Temple and Schur bounds for Mn₅ as a bow tie

Site 1 is Mn²⁺ (s = 5/2); sites 2, 3, 4, 5 are Mn³⁺ (s = 2). H = Σ J Sᵢ·Sⱼ over 6 bonds (model values, cm⁻¹):
J = 10 on 1–2, 1–3, 1–4
J = 8 on 1–5
J = −5 on 2–3
J = −4 on 4–5
Bound E(S), the lowest energy of total spin S, and find the ground state's spin.

Bounds are rounded outwards (lower ones down, upper ones up), and the squared elements w and the terms of Schur's sum are rounded up. Errors and differences come from the printed numbers.

With S(…) summing spins, H is H₀ = −5 S₂·S₃ − 4 S₄·S₅ + 10 S₁·S(2,3,4,5) plus V = −2 S₁·S₅. If S(2,3), S(4,5) and S(2,3,4,5) have spins a, b and c, H₀ has Kambe's levels ε = −2.5 a(a+1) − 2 b(b+1) − 5 c(c+1) + 5 S(S+1) + 10.25. Also −2 S₁·S₅ ≥ −2×(5/2)×2 = −10.

By Weyl, a sector's nth level is at least its nth ε − 10; ρ is this bound for n = 2. Its first Kambe state has ⟨H⟩ = η ≥ E, where each bond of V adds J × projection factors × the dot product of the groups it joins. V's squared elements w to other states follow from 6j symbols, and only nonzero ones are listed. Temple gives E ≥ η − Σw/(ρ − η) if η < ρ. The Schur complement gives E ≥ L if L < ρ and Σ w/(ε − 10 − L) ≤ η − L.

S = 11/2, 52 multiplets: (a, b, c) = (4, 4, 8) at ε = −261, (4, 4, 7) at −181, (4, 3, 7) at −165, (3, 4, 7) at −161, …
  η = −261 − 2×(1/4)×(−45/2) = −249.75, and ρ = −191.
  To (4, 4, 7) at −181: w = 2²×187/192 < 3.8959
  To (4, 3, 7) at −165: w = 2²×187/96 < 7.7917
  Temple: E ≥ −249.75 − 11.6876/58.75 ≥ −249.949.
  Schur: L = −249.921 works, as 3.8959/58.921 + 7.7917/74.921 ≤ 0.06613 + 0.104 = 0.17013 ≤ 0.171.

S = 9/2, 67 multiplets: (a, b, c) = (4, 4, 7) at ε = −236, (4, 3, 7) at −220, (3, 4, 7) at −216, (4, 4, 6) at −166, …
  η = −236 − 2×(1/4)×(−20) = −226, and ρ = −230.
  To (4, 3, 7) at −220: w = 2²×50/49 < 4.082
  To (4, 4, 6) at −166: w = 2²×45/26 < 6.924
  To (4, 3, 6) at −150: w = 2²×2025/1274 < 6.358
  Temple fails, as η ≥ ρ.
  Schur: L = −230.876 works, as 4.082/0.876 + 6.924/54.876 + 6.358/70.876 ≤ 4.6599 + 0.1262 + 0.0898 = 4.8759 ≤ 4.876.

Diagonalization certifies −249.889436 ≤ E(11/2) ≤ −249.889435. Errors from that upper end, relative to η − E ≈ −249.75 + 249.889435 = 0.139435, with Schur and Ritz keeping the lowest Kambe states exactly:
  Weyl: ≥ −271 (15140%)
  Temple: ≥ −249.949 (43%)
  1 state: ≥ −249.921 (23%), ≤ −249.75 (100%)
  2 states: ≥ −249.909 (14%), ≤ −249.801 (63%)
  3 states: ≥ −249.889463 (0.020%), ≤ −249.88906 (0.27%)
  5 states: ≥ −249.889460 (0.018%), ≤ −249.88911 (0.23%)
  9 states: ≥ −249.889436 (<0.01%), ≤ −249.889434 (<0.01%)
Second-order perturbation theory, −249.75 − 3.8959/80 − 7.7917/96 ≈ −249.8799, is too high by 6.8% of η − E.

For other spins Weyl gives E(7/2) ≥ −221 from (4, 4, 6), E(13/2) ≥ −206 from (4, 4, 8), E(5/2) ≥ −196 from (4, 4, 5), and no less for the rest. So S = 11/2 is lowest, by between −230.876 + 249.889435 = 19.013435 and −226 + 249.889436 = 23.889436 cm⁻¹.